Raising a lower bound a few operators at a time: two C–H σ bonds of the molecule CN=BO, with one electron removed

The molecule CH₄BNO (SMILES CN=BO). Bond lengths in Å: C–H5, C–H7 1.09. We keep 4 electrons in 4 delocalized RHF/6-31G orbitals, named by their main parts, and freeze the other 26. Filled in the mean field: 1 = σ(C–H5) + σ(C–H7), 2 = σ(C–H5) − σ(C–H7). Empty: 3 = σ*(C–H7) + σ*(C–H5), 4 = σ*(C–H7) − σ*(C–H5).

Let a_p and b_p remove an up and a down electron from orbital p, and E_pq = a_p†a_q + b_p†b_q. Then H = Σ h_pq E_pq + ½ Σ (pq|rs) (E_pq E_rs − δ_qr E_ps) is defined by these rounded integrals, with h_pq = h_qp and (pq|rs) = (qp|rs) = (rs|pq). Any others are set to zero. That can drop small repulsion integrals, apart from their mean field, which we add to h. With that and the rounding, this H is only a model of the active space. Energies are in millihartree.
h11 = −2287, h22 = −1990, h33 = −1310, h44 = −1236, h13 = −229, h14 = 4, h24 = 115
(11|11) = 607, (11|22) = 528, (11|33) = 559, (11|44) = 514, (22|22) = 523, (22|33) = 501, (22|44) = 518, (33|33) = 549, (33|44) = 504, (44|44) = 544
(12|12) = 138, (13|13) = 117, (14|14) = 53, (23|23) = 69, (24|24) = 118, (34|34) = 104
(11|13) = 89, (11|14) = −3, (11|24) = −19, (22|13) = 40, (22|24) = −38, (33|12) = −7, (33|13) = 70, (33|14) = −5, (33|23) = 4, (33|24) = −10, (33|34) = 5, (44|12) = 7, (44|13) = 45, (44|14) = 2, (44|23) = −6, (44|24) = −56, (44|34) = −5
(12|14) = 40, (12|23) = −60, (12|24) = 2, (12|34) = −108, (13|14) = −2, (13|23) = −4, (13|24) = −82, (13|34) = −2, (14|23) = −55, (14|24) = 4, (14|34) = −48, (23|24) = 2, (23|34) = 64, (24|34) = −3

Here we take one electron away, and keep the same orbitals and geometry.

E₀ is the lowest energy of this finite-basis H for N↑ = 2 up and N↓ = 1 down electrons. Write u_p = a_p†a_p and d_p = b_p†b_p for the occupations. ⟨H⟩ is linear in the moments, the expectation values of normal-ordered products, which make up the reduced density matrices (RDMs). As H is real, we can take the state to be real, so that a product and its adjoint have the same moment. Minimizing ⟨H⟩ over all values of the moments that meet a chosen set of necessary conditions is a semidefinite program, and gives a lower bound (the variational 2-RDM method, or bootstrap).

The N-representability conditions that we impose are:
- Sum rules: ⟨(N↑ − 2)X⟩ = ⟨(N↓ − 1)X⟩ = 0, where X is 1, a_p†a_q or b_p†b_q.
- Box bounds: a product of occupations has a moment between 0 and 1, and any other moment is within ±0.5.
- ⟨A†A⟩ ≥ 0 for each single operator A that is a product of one or two creators or annihilators.
- The square O†O has ⟨O†O⟩ ≥ 0 for every real combination O of the operators in a chosen basis, so that their moment matrix ⟨A†B⟩ is positive semidefinite. It has a block for each way of changing N↑ and N↓: a†a (with b†b and 1), a†b, b†a, aa, ba, bb, a†a†, a†b†, b†b†, a, b, a† and b†. Complete blocks give the P (pair), Q (hole pair) and G (particle–hole) conditions.

This H is small enough to diagonalize, so we do that first. To make a trial state, we take the main kets of the exact lowest state, and optimize and round their amplitudes. This trial state, which we don't normalize, gives an upper bound. In its kets, pq creates the singlet pair a_p†b_q† + a_q†b_p†, pp creates a_p†b_p†, and a lone p creates a_p†.
ψ = 100|11 2⟩ − 9|23 1⟩ − 6|33 2⟩ − 3|11 4⟩ − 3|12 3⟩ + 3|22 4⟩ − 3|34 1⟩ − 2|44 2⟩ + |13 4⟩
Its energy is U ≈ −5067.652, and its correlation energy, counted from the determinant of its most occupied natural orbitals, is 19.5. The orbitals hold 1.98, 1.00, 0.02 and 0.01 electrons, each rounded separately. By the gap we mean U minus the lower bound, and by a gain or loss a rise or fall of the lower bound. We also solve with complete blocks beforehand, and use that bound and E₀ to judge our progress and decide when to stop.

We start with these operators in the basis:
Complete blocks: aa, ba, bb, a†a†, a†b†, b†b†
The bound is then −5075.22.

At each step we look for single operators or small groups that would rule out the current minimizer, and shortlist them, mainly by cheap estimates that use ψ. We try each candidate by solving again, and keep the one that raises the bound most per operator. Those that we show or work through are picked afterwards: the winner, and a sample that favours large gains and violations. Choices are made before rounding, and ties or very near ties are broken arbitrarily. Gains, losses and computed bounds follow from the rounded gaps, so a very small gain or loss shows as zero. Moments, matrix entries, weights and other diagnostics are each rounded from unrounded values, so they can disagree in the last digits, or show as zero when small. Numbers are computed in floating point unless they are called proved. Proved bounds are rounded outwards, and the windows between them come from the printed numbers, as do percentages. By the minimizer we mean the optimal moments, taken near their analytic centre if they aren't unique.

The dual solution is a certificate: it writes ⟨H⟩ as the bound plus nonnegative terms, such as weighted squares. A term's slack is its value in ψ, so the slacks add up to the gap and show where the bound, or ψ, falls short. In a tight certificate, an operator's square can therefore have a large weight only if the operator nearly annihilates ψ. A certificate's split into squares isn't unique, so squares that we quote in different places can come from different splits. If a square averages to −v at the minimizer, forcing it up to zero should raise the bound by about kv²/2, where k is its stiffness. A new operator often gains more than that, since it allows other squares too. One extra solve gives the stiffness of every square: 1/k = gᵀ(∇²Φ)⁻¹g, where g is the gradient of that average with respect to the independent moments, and Φ = −μ Σ log det is the interior-point solver's barrier, summed over the blocks and scalar inequalities, at the central path's point with μ = gap/200.

Step 1. The gap is 7.57. We try 22 candidates, and show 8.
Terms with most slack, taking at most one from each block: the square of b3a2 − 0.48 b1a4 + 0.22 b4a1 − 0.11 b2a1 + … with weight 243 has 1.1; the square of a4a3 − 0.09 a2a1 − 0.06 a4a1 − 0.03 a4a2 + … with weight 146 has 1.0; the square of a1†a2† − 0.09 a3†a4† − 0.06 a2†a3† + 0.03 a1†a3† + … with weight 146 has 1.0.
The off-diagonal moments that lower the minimizer's energy most, relative to ψ, are ⟨a2†b1†b3a4⟩ = 0.071 (0.039 in ψ; coefficient −164 in ⟨H⟩, counting every term with this moment), ⟨a1†a2†a4a3⟩ = 0.09 (0.01 in ψ; coefficient −54 in ⟨H⟩) and ⟨a1†b1†b3a3⟩ = −0.076 (−0.059 in ψ; coefficient 234 in ⟨H⟩).
add | lowest eigenvector of the enlarged matrix | eigenvalue −v | eigenvector's square in ψ | k | kv²/2 | gain
a1†a3, a4†a2, b1†b3 | 0.9 a1†a3 + 0.4 b1†b3 − 0.1 a4†a2 | −0.0016 | 0.015 | 50000 | 0.06 | 0.10
a1†a4, a3†a2, b1†b2 | 0.7 a1†a4 − 0.7 b1†b2 + 0.1 a3†a2 | −0.0045 | 0.0038 | 52000 | 0.53 | 1.13
a2†a4, a3†a1, d1, b1†b3 | 0.7 a2†a4 − 0.7 b1†b3 − 0.1 a3†a1 + 0.08 d1 | −0.0073 | 0.0064 | 110000 | 2.9 | 2.88
a3†a4, a4†a3, b2†b3, b3†b2 | 0.6 a3†a4 − 0.6 b3†b2 + 0.5 a4†a3 − 0.2 b2†b3 | −0.0037 | 0.0019 | 95000 | 0.65 | 1.10
a1†b3, a2†b4, a3†b1 | 0.7 a1†b3 − 0.7 a2†b4 − 0.08 a3†b1 | −0.0027 | 0.00019 | 170000 | 0.62 | 0.75
a3†b1, a3†b3, a4†b2, a4†b4 | 0.7 a3†b3 + 0.5 a4†b2 + 0.4 a4†b4 − 0.06 a3†b1 | −0.0043 | 0.00018 | 180000 | 1.7 | 2.59
a3†b1, a3†b3, a4†b4 | 0.7 a3†b3 + 0.7 a4†b4 − 0.06 a3†b1 | −0.0026 | 0.00014 | 400000 | 1.4 | 1.23
a3†b4, a4†b3 | a3†b4 + 0.3 a4†b3 | −0.00077 | 0.00076 | 610000 | 0.18 | 0.33
We keep a2†a4, a3†a1, d1 and b1†b3.

Step 2. The gap is 4.69. We try 23 candidates, and show 7.
Slack in each block or other part of the certificate, leaving out any that rounds to zero: single operators 0.29, a†a 1.53, aa 0.18, ba 1.03, a†a† 0.19, a†b† 1.47.
Terms with most slack: the square of b1†b3 − 0.56 a2†a4 − 0.1 d1 + 0.09 a3†a1 with weight 532 has 1.5; the square of a2†b1† + 0.16 a1†b2† + 0.11 a1†b1† − 0.07 a4†b3† + … with weight 767 has 1.2.
The minimizer has ⟨a2†b1†b3a4⟩ = 0.08 (0.04 in ψ; coefficient −164 in ⟨H⟩). For A = a2†b3, B = a1†b4 and C = a4†b1,
⟨A†A⟩ = ⟨d3⟩ − ⟨u2d3⟩ = 0.0043
⟨A†B⟩ = −⟨a1†b3†b4a2⟩ = 0.0001, ⟨B†B⟩ = ⟨d4⟩ − ⟨u1d4⟩ = 0.001
⟨A†C⟩ = −⟨a2†b1†b3a4⟩ = −0.076, ⟨B†C⟩ = −⟨a1†b1†b4a4⟩ = 0.032, ⟨C†C⟩ = ⟨d1⟩ − ⟨u4d1⟩ = 0.98
So O = A − 0.7B + 0.1C has ⟨O†O⟩ = −0.0052, against 0.0021 in ψ.
Adding a1†b4, a2†b3 and a4†b1 would give the enlarged matrix the lowest eigenvalue −0.0034, whose eigenvector's square has stiffness 120000, which suggests a gain of 0.69. They gain 0.56.
Other candidates:
add | eigenvector | −v | in ψ | k | kv²/2 | gain
a1†a3, a4†a2, b3†b1 | 0.7 b1†b3 + 0.6 a1†a3 − 0.5 a2†a4 − 0.09 d1 + … | −0.010 | 0.0031 | 35000 | 1.8 | 3.62
a1†a3, a4†a2, d3 | 0.8 b1†b3 + 0.5 a1†a3 − 0.3 a2†a4 + 0.2 d3 + … | −0.0082 | 0.0031 | 62000 | 2.1 | 3.45
a4†a2 | b1†b3 − 0.3 a2†a4 − 0.09 d1 − 0.08 a4†a2 + … | −0.0053 | 0.0015 | 160000 | 2.2 | 2.55
d3 | 0.7 b1†b3 − 0.6 a2†a4 + 0.3 d3 + 0.08 a3†a1 + … | −0.0013 | 0.0020 | 970000 | 0.82 | 0.67
a2†b3, a4†b1 | a2†b3 + 0.08 a4†b1 | −0.0016 | 0.0013 | 260000 | 0.33 | 0.21
a3†b4, a4†b1, a4†b3 | 0.8 a4†b3 + 0.6 a3†b4 − 0.07 a4†b1 | −0.0025 | 0.0015 | 260000 | 0.81 | 1.13
We keep a4†a2.

Step 3. The gap is 2.141. We try 23 candidates.
As a check, we then solve for each operator not yet in block a†a, with these gains: the constant → 0.158; u1 → 0.113; a1†a2 → 0.004; a1†a3 → 0.574; a1†a4 → 0.000; a2†a1 → 0.001; u2 → 0.181; a2†a3 → 0.001; a3†a2 → 0.005; u3 → 0.006; a3†a4 → 0.002; a4†a1 → 0.002; a4†a3 → 0.001; u4 → 0.003; b1†b2 → 0.000; b1†b4 → 0.002; b2†b1 → 0.001; d2 → 0.001; b2†b3 → 0.001; b2†b4 → 0.000; b3†b1 → 0.291; b3†b2 → 0.000; d3 → 0.212; b3†b4 → 0.001; b4†b1 → 0.001; b4†b2 → 0.000; b4†b3 → 0.001; d4 → 0.000.
The best of these is also the best of our candidates. We keep a1†a3. Since a1†a3 takes an electron from the nearly empty orbital 3, it nearly annihilates ψ, and its square averages to only 0.0045 there. The new certificate has a1†a3 in the square of b1†b3 − 0.29 a2†a4 + 0.24 a1†a3 − 0.05 a4†a2 + …, with weight 750, and its cross terms with a1†a3 supply −19 of the coefficient −54 of ⟨a1†a2†a4a3⟩ in ⟨H⟩.

Step 4. The gap is 1.567. We try 23 candidates, and show 9.
Slack by part: single operators 0.09, a†a 0.66, aa 0.08, ba 0.41, a†a† 0.08, a†b† 0.25.
For A = a1†b1, B = a4†b2 and C = a3†b1,
⟨A†A⟩ = ⟨d1⟩ − ⟨u1d1⟩ = 0
⟨A†B⟩ = −⟨a1†b2†b1a4⟩ = 0.0008, ⟨B†B⟩ = ⟨d2⟩ − ⟨u4d2⟩ = 0.002
⟨A†C⟩ = −⟨d1a1†a3⟩ = −0.030, ⟨B†C⟩ = −⟨a3†b2†b1a4⟩ = 0.00, ⟨C†C⟩ = ⟨d1⟩ − ⟨u3d1⟩ = 0.98
So O = A − 0.2B + 0.03C has ⟨O†O⟩ = −0.0012, against less than 0.00001 in ψ.
Adding a1†b1, a3†b1 and a4†b2 would give eigenvalue −0.0011 and stiffness 380000, so we expect 0.23. They gain 0.123.
Other candidates:
add | eigenvector | −v | in ψ | k | kv²/2 | gain
1 | 0.8 b1†b3 + 0.5 a1†a3 − 0.3 d1 + 0.2 + … | −0.00045 | 0.00090 | 2000000 | 0.20 | 0.273
u1 | 0.7 b1†b3 + 0.6 a1†a3 − 0.3 d1 + 0.3 u1 + … | −0.00064 | 0.0010 | 740000 | 0.15 | 0.243
u2 | 0.8 b1†b3 + 0.5 a1†a3 − 0.3 d1 + 0.2 u2 + … | −0.00044 | 0.00071 | 560000 | 0.054 | 0.199
b3†b1 | 0.7 a1†a3 + 0.6 b1†b3 − 0.3 a2†a4 + 0.05 b3†b1 + … | −0.0014 | 0.00063 | 240000 | 0.24 | 0.501
d3 | 0.8 b1†b3 + 0.6 a1†a3 + 0.3 d3 − 0.1 a2†a4 + … | −0.00063 | 0.00075 | 1100000 | 0.22 | 0.330
a1†b1, a1†b3 | 0.9 a1†b1 + 0.4 a1†b3 | −0.00068 | 0.00010 | 430000 | 0.10 | 0.068
a1†b1, a2†b4, a3†b1 | 0.9 a1†b1 + 0.3 a2†b4 + 0.04 a3†b1 | −0.0010 | 0.00011 | 270000 | 0.14 | 0.095
a2†b3, a3†b4, a4†b3 | 0.9 a3†b4 + 0.4 a2†b3 + 0.2 a4†b3 | −0.00045 | 0.000059 | 910000 | 0.092 | 0.108
We keep b3†b1. The new certificate has b3†b1 in the square of b1†b3 + 0.36 a1†a3 − 0.25 a2†a4 + 0.03 b3†b1 + …, with weight 693.

Step 5. The gap is 1.066. We try 23 candidates, and show 9.
Slack by part: single operators 0.05, a†a 0.14, aa 0.09, ba 0.40, a†a† 0.09, a†b† 0.30.
Terms with most slack: the square of a1†b1† + 0.3 a2†b1† + 0.19 a2†b2† + 0.06 a1†b2† + … with weight 597 has 0.24; the square of b4a1 + 0.56 b1a4 − 0.27 b4a3 − 0.26 b2a3 + … with weight 360 has 0.18; the square of b1†b3 + 0.34 a1†a3 − 0.26 a2†a4 − 0.1 d1 + … with weight 715 has 0.13.
The minimizer has ⟨a3†b3†b4a4⟩ = 0.0018 (0.0012 in ψ; coefficient 208 in ⟨H⟩) and ⟨u3d4⟩ = 0.00117 (0.00088 in ψ). For A = a3†b4, B = a4†b3 and C = a4†b1,
⟨A†A⟩ = ⟨d4⟩ − ⟨u3d4⟩ = 0.0001
⟨A†B⟩ = −⟨a3†b3†b4a4⟩ = −0.0018, ⟨B†B⟩ = ⟨d3⟩ − ⟨u4d3⟩ = 0.0104
⟨A†C⟩ = −⟨a3†b1†b4a4⟩ = 0.001, ⟨B†C⟩ = ⟨b1†b3⟩ − ⟨u4b1†b3⟩ = 0.082, ⟨C†C⟩ = ⟨d1⟩ − ⟨u4d1⟩ = 0.98
So O = A + 0.4B − 0.04C has ⟨O†O⟩ = −0.00081, against 0.000042 in ψ.
Adding a3†b4, a4†b1 and a4†b3 would give eigenvalue −0.00075 and stiffness 1400000, so we expect 0.39. They gain 0.307.
Other candidates:
add | eigenvector | −v | in ψ | k | kv²/2 | gain
a1†a4, a2†a3, b2†b1, b4†b1 | 0.8 a1†a4 − 0.6 a2†a3 + 0.07 b2†b1 + 0.05 b4†b1 + … | −0.0035 | 0.00029 | 41000 | 0.25 | 0.220
u2 | 0.8 a1†a3 + 0.5 a2†a4 − 0.1 u2 + 0.1 b1†b3 + … | −0.00011 | 0.00050 | 400000 | 0.002 | 0.007
a3†a2, a4†a1, b1†b2, b1†b4 | 0.7 b1†b2 + 0.7 b1†b4 − 0.07 a3†a2 + 0.05 a4†a1 + … | −0.0024 | 0.00028 | 130000 | 0.37 | 0.457
u3 | 0.7 b1†b3 − 0.6 a2†a4 − 0.3 a1†a3 + 0.1 u3 + … | −0.000075 | 0.00018 | 1600000 | 0.005 | 0.023
a4†a1, b1†b4 | 0.7 b1†b3 − 0.6 b1†b4 + 0.3 a1†a3 − 0.1 a2†a4 + … | −0.00016 | 0.00053 | 280000 | 0.004 | 0.009
u4 | 0.8 a1†a3 + 0.4 b1†b3 + 0.3 a2†a4 + 0.2 u4 + … | −0.00015 | 0.00038 | 460000 | 0.005 | 0.017
a1†b3, a2†b2, a3†b1 | 0.7 a2†b2 − 0.7 a1†b3 + 0.08 a3†b1 | −0.0019 | 0.00003 | 16000 | 0.029 | 0.030
a3†b2, a3†b4, a4†b1, a4†b3 | 0.7 a3†b2 + 0.6 a3†b4 + 0.5 a4†b3 − 0.04 a4†b1 | −0.0016 | 0.00001 | 230000 | 0.29 | 0.393
We keep a3†a2, a4†a1, b1†b2 and b1†b4.

Step 6. The gap is 0.609. We try 25 candidates, and show 8.
The minimizer has ⟨u1u4⟩ = 0.0036 (0.0024 in ψ) and ⟨a1†a2†a4a3⟩ = 0.025 (0.010 in ψ; coefficient −54 in ⟨H⟩). For A = a1†a4, B = a3†a2 and C = b2†b1,
⟨A†A⟩ = ⟨u4⟩ − ⟨u1u4⟩ = 0.0010
⟨A†B⟩ = −⟨a1†a2†a4a3⟩ = −0.025, ⟨B†B⟩ = ⟨u2⟩ − ⟨u2u3⟩ = 0.99
⟨A†C⟩ = ⟨a1†b1†b2a4⟩ = −0.034, ⟨B†C⟩ = ⟨a2†b2†b1a3⟩ = 0.00, ⟨C†C⟩ = ⟨d1⟩ − ⟨d1d2⟩ = 0.98
So O = A + 0.03B + 0.03C has ⟨O†O⟩ = −0.00077, against 0.00079 in ψ.
Adding a1†a4 and b2†b1 would give eigenvalue −0.0013 and stiffness 140000, so we expect 0.12. They gain 0.114, and separately they gain 0.074 and 0.000.
Other candidates:
add | eigenvector | −v | in ψ | k | kv²/2 | gain
a1†a4 | 0.7 b1†b2 − 0.6 a1†a4 + 0.3 b1†b4 − 0.06 a3†a2 + … | −0.00064 | 0.00064 | 280000 | 0.057 | 0.074
a1†a4, b4†b1 | 0.8 a1†a4 − 0.6 b1†b2 − 0.2 b1†b4 + 0.06 a3†a2 + … | −0.0010 | 0.00075 | 180000 | 0.090 | 0.099
a2†a1 | 0.9 b1†b2 − 0.3 b1†b4 + 0.1 a2†a1 + 0.05 b1†b3 + … | −0.00010 | 0.00012 | 1500000 | 0.008 | 0.012
u2 | 0.9 a1†a3 + 0.4 a2†a4 + 0.3 b1†b3 − 0.1 u2 + … | −0.00011 | 0.00039 | 790000 | 0.005 | 0.014
a2†a3 | 0.7 b1†b4 + 0.6 b1†b2 − 0.2 b1†b3 + 0.2 a2†a3 + … | −0.000086 | 0.00033 | 2600000 | 0.010 | 0.023
u3 | 0.8 b1†b3 − 0.6 a2†a4 − 0.2 a1†a3 + 0.1 u3 + … | −0.000089 | 0.00015 | 2800000 | 0.011 | 0.029
a1†b1, a3†b3 | a1†b1 + 0.3 a3†b3 | −0.00089 | 0.000013 | 210000 | 0.083 | 0.034
We keep a1†a4. Since a1†a4 takes an electron from the nearly empty orbital 4, it nearly annihilates ψ, and its square averages to only 0.0014 there. The new certificate has a1†a4 in the square of b1†b2 + 0.88 b1†b4 − 0.58 a1†a4 − 0.09 a3†a2 + …, with weight 96, and its cross terms with a1†a4 supply −11 of the coefficient −54 of ⟨a1†a2†a4a3⟩ in ⟨H⟩.

Step 7. The gap is 0.535. We try 25 candidates, and show 6.
The minimizer has ⟨a2†a4⟩ = −0.0245 (−0.0256 in ψ; coefficient 230 in ⟨H⟩) and ⟨a1†b4†b1a2⟩ = −0.0003 (−0.0009 in ψ; coefficient 80 in ⟨H⟩). For A = b1†b4, B = b1†b2, C = a1†a4 and D = a1†a2,
⟨A†A⟩ = ⟨d4⟩ − ⟨d1d4⟩ = 0.00148
⟨A†B⟩ = ⟨b2†b4⟩ − ⟨d1b2†b4⟩ = 0.00248, ⟨B†B⟩ = ⟨d2⟩ − ⟨d1d2⟩ = 0.00447
⟨A†C⟩ = ⟨a1†b4†b1a4⟩ = −0.00050, ⟨B†C⟩ = ⟨a1†b2†b1a4⟩ = −0.00078, ⟨C†C⟩ = ⟨u4⟩ − ⟨u1u4⟩ = 0.00133
⟨A†D⟩ = ⟨a1†b4†b1a2⟩ = −0.00034, ⟨B†D⟩ = ⟨a1†b2†b1a2⟩ = −0.00157, ⟨C†D⟩ = ⟨a2†a4⟩ − ⟨u1a2†a4⟩ = 0.00188, ⟨D†D⟩ = ⟨u2⟩ − ⟨u1u2⟩ = 0.00413
So O = A − 0.6B + 0.5C − 0.4D has ⟨O†O⟩ = −0.00016, against 0.0011 in ψ.
Adding a1†a2 would give eigenvalue −0.00022 and stiffness 380000, so we expect 0.009. It gains 0.024.
Other candidates:
add | eigenvector | −v | in ψ | k | kv²/2 | gain
a2†a3, b2†b1, b4†b1 | 0.8 a1†a4 − 0.6 a2†a3 − 0.2 b1†b2 − 0.1 b1†b4 + … | −0.0021 | 0.00017 | 45000 | 0.10 | 0.159
u3 | 0.9 b1†b3 − 0.3 a2†a4 + 0.2 a1†a3 + 0.1 u3 + … | −0.000079 | 0.00013 | 5500000 | 0.017 | 0.036
a3†a4 | 0.7 b1†b2 − 0.6 a1†a4 + 0.3 b1†b4 + 0.3 a3†a4 + … | −0.00021 | 0.00068 | 480000 | 0.011 | 0.027
b2†b1, b4†b1 | 0.9 a1†a4 − 0.3 b1†b2 − 0.07 b1†b4 + 0.04 a3†a2 + … | −0.0010 | 0.00017 | 160000 | 0.080 | 0.074
a1†b1, a3†b3 | a1†b1 + 0.3 a3†b3 | −0.0010 | 0.00001 | 290000 | 0.15 | 0.051
We keep a2†a3, b2†b1 and b4†b1. To see why a2†a3 and b2†b1 go together, note that a2†a3|23 1⟩ = −b2†b1|11 2⟩ and a2†a3|12 3⟩ = b2†b1|11 2⟩. In ψ, |23 1⟩, |12 3⟩ and |11 2⟩ have amplitudes −9, −3 and 100, so they cancel in a2†a3 − 0.06 b2†b1. Its square averages to 0.0010 in ψ, against 0.0045 for a2†a3 alone. The new certificate has b2†b1 in the square of a1†a4 − 0.67 a2†a3 − 0.62 b1†b2 + 0.07 b2†b1 + …, with weight 135, and its cross terms with b2†b1 supply 19 of the coefficient 80 of ⟨a1†b1†b2a4⟩ in ⟨H⟩.

With 15 operators added, the bound is −5068.028 and the gap is 0.376. We stop here, because little is left to gain in this way.

To judge what completing one block would gain, we can add up kv²/2 over the negative eigenvectors that it would have at the last minimizer:
block | lowest eigenvalue | Σ kv²/2 | gain
a†a | −0.0018 | 0.20 | 0.201
a†b | −0.0010 | 0.10 | 0.190
b†a | 0.0001 | 0 | 0.000
Completing every block, which gives all of P, Q and G, would leave a gap of 0.138. Adding the T1 and T2 conditions as well, ⟨O†O + OO†⟩ ≥ 0 for every cubic O, would leave 0.123.

To see which of the first 6 choices still matter, we take each out of the final basis in turn:
operators | gain when added | loss if removed now
a2†a4, a3†a1, d1, b1†b3 | 2.88 | 3.79
a4†a2 | 2.55 | 2.198
a1†a3 | 0.574 | 0.696
b3†b1 | 0.501 | 0.518
a3†a2, a4†a1, b1†b2, b1†b4 | 0.457 | 0.470
a1†a4 | 0.074 | 0.158

Call an orbital full if it holds over 1.5 electrons in ψ, empty if under 0.5, and otherwise half-full. This is what the bound loses when a whole class of operators is taken out of the basis, leaving aside the constant and any linear operators:
takes electrons from | puts them into | operators | loss
empty | full | 4 | 5.14
empty | half-full | 2 | 0.484
full | empty | 4 | 4.63
half-full | empty | 2 | 2.73
full | full | 1 | 3.05
half-full | full | 1 | 0.067
full | half-full | 1 | 0.128
full, half-full | – | 4 | 30.5
empty, full | – | 8 | 274.9
empty, half-full | – | 8 | 377
empty, empty | – | 6 | 453
full, full | – | 1 | 4.16
half-full, half-full | – | 1 | 29.41
– | full, half-full | 4 | 57.0
– | empty, full | 8 | 0.729
– | empty, half-full | 8 | 1.670
– | empty, empty | 6 | 0.764
– | full, full | 1 | 56.2
– | half-full, half-full | 1 | 57.4

A cheaper search takes the candidate with the highest score per operator at each step, without trying the others. Let −v be the lowest eigenvalue that the candidate's block would have at the minimizer, and s the average in ψ of that eigenvector's square. From the same start, each score picks up to 15 operators, and stops sooner if it finds no candidate that fits. These are its picks, and the gap after each:
By the violation v: a2†a4, a3†a1, d1 and b1†b3 → 4.69; a4†a2 → 2.141; a1†a3 and b3†b1 → 1.066; a1†a4, a2†a3, b2†b1 and b4†b1 → 0.846; a1†b3, a2†b2 and a3†b1 → 0.782; a2†b4 → 0.702.
By the relative violation v/(v + s): a1†b1 and a3†b3 → 7.56; a2†b2 → 7.46; a4†b4 → 6.66; a3†b1 → 6.07; a1†b3 → 5.48; a4†b2 → 4.63; a1†b2 and a2†b1 → 4.30; a1†b4 → 4.27; a4†b1 → 4.25; a2†b4 → 4.24; a2†b3 → 4.10; a1†a2 and b3†b2 → 3.96.
By their product v²/(v + s): a1†b3, a2†b2 and a3†b1 → 6.70; a2†b4 → 6.40; a1†b2, a2†b3 and a4†b1 → 5.19; a1†b1 → 4.90; a1†b4 → 4.33; a2†b1 → 4.17; a2†a4, a3†a1, d1 and b1†b3 → 2.604; a4†a2 → 1.466.
By the estimate kv²/2, capped at gap × v/(v + s): a2†a4, a3†a1, d1 and b1†b3 → 4.69; a4†a2 → 2.141; a1†a3 and b3†b1 → 1.066; a3†b4, a4†b1 and a4†b3 → 0.759; a3†b2 → 0.673; a1†a4, a2†a3, b2†b1 and b4†b1 → 0.439.
The search above left 0.376 after 15 operators.

The sum-of-squares certificate for the conditions that we chose, rounded to rational numbers and verified in exact arithmetic, proves E₀ ≥ −5068.028. These are some of its main squares:
weight | operator | slack
739 | b1†b3 + 0.19 a1†a3 − 0.1 a2†a4 − 0.1 d1 + … | 0.099
507 | a1†b1† + 0.24 a2†b2† + 0.06 a3†b3† − 0.04 a1†b3† + … | 0.068
476 | a2†b1† + 0.26 a1†b2† − 0.15 a2†b3† − 0.05 a3†b2† + … | 0.041
277 | b4a3 + 0.35 b3a4 − 0.25 b4a1 − 0.24 b2a1 + … | 0.012
192 | a1†a3 − 0.58 a2†a4 + 0.08 b3†b1 − 0.04 d1 + … | 0.014
167 | b2a3 − 0.3 b4a1 + 0.29 b3a2 − 0.18 b2a1 + … | 0.001
Note that b1†b3|23 1⟩ = −d1|11 2⟩. These kets have amplitudes −9 and 100 in ψ, so they cancel in b1†b3 − 0.09 d1. Its square averages to 0.0056 in ψ, against 0.013 for b1†b3 alone.

With the trial state, we have proved −5068.028 ≤ E₀ ≤ −5067.651, a window of 0.377, or 1.9% of ψ's correlation energy. Our earlier diagonalization gave E₀ ≈ −5067.775, so the lower bound is off by 0.253 and the upper by 0.124.